Choosing moments to bound the energy of a seven-site cluster with eight bonds in the Hubbard model

The seven sites have one orbital each, and the eight bonds are 1–2–3–4–5–6, 1–5, 1–7 and 3–6. The Hamiltonian is H = −t Σ hᵢⱼ + U Σ nᵢ↑nᵢ↓, where hᵢⱼ = Σσ (c†ᵢσ cⱼσ + h.c.) hops along a bond. Here t = 1 and U = 6, so energies are in units of t.

E₀ is the lowest energy of this finite lattice model with eight electrons. Which of 12 families of constraints raise a lower bound on it most?

Bounds are rounded outwards (lower ones down, upper ones up), and in the table of candidates, shares between 1.5% and 2% are rounded down. Unless stated otherwise, gaps and percentages come from the printed numbers.

The one-electron levels are −2.448, −1.176, −0.656, 0, 0.265, 1.832 and 2.183, so eight free electrons close a shell below a gap of 0.265, at a total of −8.56. With the interaction, the best determinant found, with Sᶻ = 1, gives E₀ ≤ 2.4607, and a Lanczos vector of spin 1 over 1225 determinants gives E₀ ≤ 1.3810. Their difference, 1.0797, serves as the correlation energy.

A ground state makes the matrix ⟨A†B⟩ positive semidefinite for A, B in any list of operators, and has ⟨A†(Σnᵢ − 8)⟩ = 0, so the least ⟨H⟩ under these conditions is a lower bound. The first list has 1, cᵢσ, nᵢ, nᵢ↑nᵢ↓, cᵢ↑cᵢ↓, the spins Sᵢ and their adjoints. Averaging over spin rotations and the symmetry (4↔6) leaves 123 unknown moments, and the bound is −2.4268. No state has the optimal moments found. They make site 1 empty, single and double with probabilities p₀ = 0.000, p₁ = 1.000 and p₂ = 0.000, for which Cauchy–Schwarz limits √(⟨h₁₂⟩² + ⟨h₁₅⟩² + ⟨h₁₇⟩²) to √(8p₁)(√p₀ + √p₂) = 0.00, yet they have √(0.905² + 0.780² + 1.511²) = 1.93.

At site 1 the equations of motion are
  [c₁↑, H] = −c₂↑ − c₅↑ − c₇↑ + 6n₁↓c₁↑,
  [n₁↓c₁↑, H] = 6n₁↓c₁↑ − (n₁↓c₂↑ − S⁻₁c₂↓ + c†₂↓c₁↑c₁↓) − (n₁↓c₅↑ − S⁻₁c₅↓ + c†₅↓c₁↑c₁↓) − (n₁↓c₇↑ − S⁻₁c₇↓ + c†₇↓c₁↑c₁↓).
They suggest some of these 12 candidates, each taken together with adjoints, spin-rotated images and i ↔ j:
- Hubbard operators: nᵢ↓cᵢ↑ on the 7 sites
- bond hops: c†ᵢσ cⱼσ′ on the 8 bonds
- bond pairs: cᵢσ cⱼσ′ on the 8 bonds
- spin-dressed electrons: Sᶻᵢcⱼ↑ + S⁻ᵢcⱼ↓ on the 8 bonds
- charge-dressed electrons: nᵢcⱼ↑ on the 8 bonds
- pair-dressed holes: c†ⱼ↓cᵢ↑cᵢ↓ on the 8 bonds
- spin twists: Sᵢ×Sⱼ on the 8 bonds
- assisted hops: Σσ (nᵢ,−σ − ½)c†ᵢσ cⱼσ on the 8 bonds
- distant charge dressings: nᵢcₖ↑ on the 10 pairs i, k two bonds apart
- distant pairs: cᵢσ cₖσ′ on the 10 pairs i, k two bonds apart
- three-site operators: the spin-½ parts of c†cc, one factor per site, on the 12 connected triples
- two-site density matrices: ρ ⪰ 0 on the 8 bonds

Each round tries every candidate left. The table gives the share of the remaining gap that it closes, and the best is kept. A row ends when its family is kept. We stop after six rounds. Figures for sets whose bounds aren't printed use unrounded values.

candidate | round 1 | round 2 | round 3 | round 4 | round 5 | round 6
Hubbard operators | 72%
bond hops | 51% | 1.6% | 5% | 6% | 1.6% | 1%
bond pairs | 27% | 0% | <0.1% | 1% | 1% | 0.2%
spin-dressed electrons | 0% | 55%
charge-dressed electrons | 27% | 16% | 10% | 33%
pair-dressed holes | 38% | 4% | 5% | 14% | 28%
spin twists | 0% | 0% | 2% | 0.1% | 0.3% | 0%
assisted hops | 38% | 9% | 2% | 11% | 2% | 0%
distant charge dressings | 0.4% | 13% | 5% | 20% | 18% | 21%
distant pairs | 0.3% | 0% | 11% | 0.3% | 0.4% | 0.2%
three-site operators | 0% | 13% | 36%
two-site density matrices | 33% | 13% | 3% | 11% | 3% | 0.1%

round | added | moments | largest block | seconds for the kept set | E₀ ≥ | gap/correlation energy
1 | Hubbard operators | 170 | 12 | 0.03 | 0.2978 | 100%
2 | spin-dressed electrons | 337 | 24 | 0.1 | 0.8920 | 45%
3 | three-site operators | 1721 | 72 | 3.1 | 1.0696 | 29%
4 | charge-dressed electrons | 1997 | 84 | 5.3 | 1.1717 | 19%
5 | pair-dressed holes | 2339 | 96 | 8.1 | 1.2296 | 14%
6 | distant charge dressings | 2804 | 108 | 16 | 1.2607 | 11%

The spin-dressed electrons work together with the Hubbard operators: they raise the bound by under 0.001 in round 1, but by 0.5942 in round 2. Once the Hubbard operators are in, the gain from bond hops falls from 1.954 to 0.018. Leaving one family out of the final set multiplies its gap by 1.93 (Hubbard operators), 2.9 (spin-dressed electrons), 2.7 (three-site operators), 1.64 (charge-dressed electrons), 1.43 (pair-dressed holes) and 1.26 (distant charge dressings).

Here are some uncertified moments of the optima found, beside the symmetry-averaged trial state's. Spin correlations are left out where the energy needn't fix them yet.

moment | round 1 | round 2 | round 6 | trial state
⟨n₁⟩ | 1.213 | 1.169 | 1.191 | 1.197
⟨n₂⟩ | 1.115 | 1.160 | 1.176 | 1.168
⟨n₃⟩ | 1.167 | 1.188 | 1.178 | 1.182
⟨n₄⟩ | 1.130 | 1.117 | 1.100 | 1.094
⟨n₅⟩ | 1.145 | 1.181 | 1.179 | 1.203
⟨n₁↑n₁↓⟩ | 0.257 | 0.219 | 0.245 | 0.251
⟨n₂↑n₂↓⟩ | 0.147 | 0.197 | 0.217 | 0.213
⟨n₃↑n₃↓⟩ | 0.207 | 0.231 | 0.228 | 0.235
⟨n₄↑n₄↓⟩ | 0.151 | 0.147 | 0.136 | 0.132
⟨n₅↑n₅↓⟩ | 0.184 | 0.223 | 0.227 | 0.254
⟨h₁₂⟩ | 0.933 | 0.933 | 0.927 | 0.939
⟨h₁₅⟩ | 0.765 | 0.842 | 0.918 | 0.940
⟨h₁₇⟩ | 1.018 | 0.800 | 0.704 | 0.632
⟨h₂₃⟩ | 0.900 | 0.953 | 0.978 | 1.010
⟨h₃₄⟩ | 0.830 | 0.758 | 0.715 | 0.697
⟨S₁·S₂⟩ | – | −0.277 | −0.222 | −0.232
⟨S₁·S₅⟩ | – | −0.213 | −0.206 | −0.205
⟨S₁·S₇⟩ | – | −0.265 | −0.191 | −0.147
⟨S₂·S₃⟩ | – | −0.278 | −0.275 | −0.290

The mean occupations per one-electron orbital, each rounded on its own, are:

level | round 1 | round 2 | round 6 | trial state
−2.448 | 1.999 | 1.925 | 1.853 | 1.829
−1.176 | 1.893 | 1.786 | 1.779 | 1.779
−0.656 | 1.561 | 1.700 | 1.750 | 1.799
0.000 | 1.137 | 1.083 | 1.034 | 1.000
0.265 | 0.950 | 0.979 | 1.041 | 1.052
1.832 | 0.267 | 0.271 | 0.277 | 0.276
2.183 | 0.193 | 0.256 | 0.266 | 0.266

With the multipliers checked in interval arithmetic, the families kept give 1.2607 ≤ E₀ ≤ 1.3810. For other values of U, here is the bracket with the first list and Hubbard operators, and the share of it that one more family closes.

U | −8 | −2 | 1 | 2 | 4 | 8 | 16
E₀ ≤ | −34.421 | −13.909 | −6.321 | −4.521 | −1.359 | 3.863 | 12.727
E₀ ≥ | −35.157 | −14.288 | −6.632 | −5.052 | −2.231 | 2.651 | 11.325
bond hops | <0.1% | <0.1% | 2% | 1% | 1% | 2% | 1%
bond pairs | 0% | 0% | 0% | 0% | 0% | 0% | 0%
spin-dressed electrons | 10% | 18% | 61% | 62% | 57% | 54% | 54%
charge-dressed electrons | 26% | 26% | 14% | 14% | 14% | 19% | 28%
pair-dressed holes | 17% | 16% | 7% | 5% | 4% | 4% | 2%
spin twists | 0% | 0% | 0% | 0% | 0% | 0% | 0%
assisted hops | 0% | 0% | 1% | 1% | 3% | 18% | 45%
distant charge dressings | 13% | 28% | 20% | 19% | 15% | 12% | 12%
distant pairs | 0% | 0% | 0% | 0% | 0% | 0% | 0%
three-site operators | 12% | 22% | 17% | 15% | 14% | 11% | 7%
two-site density matrices | 1% | 0.4% | 4% | 4% | 7% | 23% | 50%